Deep tunnelling of CD₃ in (E)-acetaldoxime

The CD₃ group of (E)-acetaldoxime (SMILES C/C=N/O), with the dihedral C–N–O–H near 180°, turns about its C–C bond. In cm⁻¹, on 2π-periodic functions,

H = −4.52 d²/dφ² + V, V = 694(1 − cos 3φ)/2 − 3(1 − cos 6φ)/2.

V was fitted to MP2/def2-TZVPP energies along a relaxed scan, and F = 4.52 comes from the reduced moment of inertia; the rounded numbers define H.

The ground state, of energy E₀, has period 2π/3. The lowest level whose state gains a phase exp(2πi/3) over that angle lies higher by δ. Bound δ without subtracting two energies. All claims are about this model, not about experiment.

Bounds on E₀, δ and the integrals M and R are rounded outwards (lower ones down, upper ones up), but the tabulated q± and ψ± to the nearest. Ratios, percentages and bounds on δ come from the printed numbers.

Put θ = 3φ, let ψ be the ground state, and write M = ∫ψ² dθ and R = ∫ψ⁻² dθ over one period. Write the other state as fψ, with f(θ + 2π) = exp(2πi/3)f(θ). Then δ = min 40.68∫ψ²|f′|²/∫ψ²|f|². Over any period f changes by √3|f|, so by Cauchy–Schwarz 3|f|² ≤ R∫ψ²|f′|², and δ ≥ 122.04/(MR). Since 4·3 < 694, V rises all the way from θ = 0 to π, and ψ falls. Now try f = 1 + (exp(2πi/3) − 1)t, with t(θ) = R⁻¹∫₀^θ ψ⁻². It has |f|² = 1 − 3t(1 − t), and ψ²t ≤ θ/R up to π, so ∫ψ²|f|² ≥ M − 3π²/R and δ ≤ 122.04/(MR − 3π²).

A rough E₀ is enough. With c = cos θ, exp(1.9c) has local energy 197.1452 − 269.708c + 149.8548c² ≥ 75.7, which is Barta's lower bound. The state cos^8(θ/2) has ⟨c⟩ = 8/9 and energy 40.68·8²/60 + 694/18 − 3·17/(9·10) ≈ 43.39 + 38.56 − 0.57. So 75.7 ≤ E₀ ≤ 81.4.

Start at the barrier top with ψ = 1, ψ′ = 0, and follow ψ″ = qψ, q = (V − E₀)/40.68, into the well. By Sturm's comparison a larger q makes ψ larger. On 8 steps of 22.5°, use q₊ = (max V − 75.7)/40.68 or q₋ = (min V − 81.4)/40.68, with values of ψ± at each step's end:

θ | V | q₋ | q₊ | ψ₋ | ψ₊
180° to 157.5° | 694.0 to 667.1 | 14.40 | 15.20 | 2.33 | 2.42
157.5° to 135° | 667.1 to 590.9 | 12.52 | 14.54 | 9.22 | 10.5
135° to 112.5° | 590.9 to 477.2 | 9.730 | 12.66 | 33.3 | 43.7
112.5° to 90° | 477.2 to 344.0 | 6.455 | 9.870 | 99.7 | 159
90° to 67.5° | 344.0 to 211.6 | 3.202 | 6.595 | 236 | 482
67.5° to 45° | 211.6 to 100.1 | 0.4605 | 3.342 | 429 | 1150
45° to 22.5° | 100.1 to 26.0 | −1.362 | 0.6006 | 583 | 2130
22.5° to 0° | 26.0 to 0.0 | −2.001 | −1.222 | held | 2950

The first entries are cosh(3.795π/8) and cosh(3.899π/8). ψ₋ is held constant from the step on which it would turn down, since the true ψ keeps rising. Integrating exactly, M ≤ 2∫ψ₊² ≤ 8020000 and R ≤ 2∫ψ₋⁻² ≤ 0.530, which already proves δ ≥ 2.87×10⁻⁵ cm⁻¹. The table refines the steps, and its starred rows use 80.779 ≤ E₀ ≤ 80.78, from 11 plane waves and a Schur complement.

steps | M | R | δ | upper/lower | time
8 | [590000, 8020000] | [0.513, 0.530] | [2.87×10⁻⁵, 0.000404] | 14 | 2 ms
20 | [1320000, 4070000] | [0.5144, 0.5204] | [5.76×10⁻⁵, 0.000180] | 3.1 | 2 ms
100 | [1970000, 2780000] | [0.5152, 0.5183] | [8.46×10⁻⁵, 0.000121] | 1.43 | 7 ms
500 | [2140000, 2580000] | [0.5154, 0.5181] | [9.12×10⁻⁵, 0.000111] | 1.22 | 40 ms
2500 | [2170000, 2540000] | [0.5154, 0.5180] | [9.27×10⁻⁵, 0.000110] | 1.19 | 200 ms
2500* | [2209000, 2227000] | [0.517661, 0.517688] | [0.00010585, 0.00010673] | 1.0083 | 200 ms
20000* | [2217100, 2219400] | [0.5176727, 0.5176764] | [0.00010622, 0.00010634] | 1.0011 | 1.4 s

At 2500 steps the rough E₀ accounts for 95% of ln(upper/lower). In the end E₀ is known to 0.001 cm⁻¹ and δ to 1.2×10⁻⁷, or 0.11% of itself; subtraction would need both levels to 9 digits (uncertified, it gives 0.00010628). Half a tunnelling period of the CD₃ group in (E)-acetaldoxime is about 1.6×10⁻⁷ s. Mathieu's deep-well formula 244.08·√(2/π)·s^(3/4)·exp(−4√s), with s = 694/40.68 ≈ 17.0600 and the term −3(1 − cos 6φ)/2 ignored, gives 0.000109, or 1.03 times the lower bound.

Gaps and ratios use the printed bounds unless stated. Intermediate decimals and uncertified values are each rounded from full precision. The final bounds are the row with 20000 steps, and the worked staircase is the first row.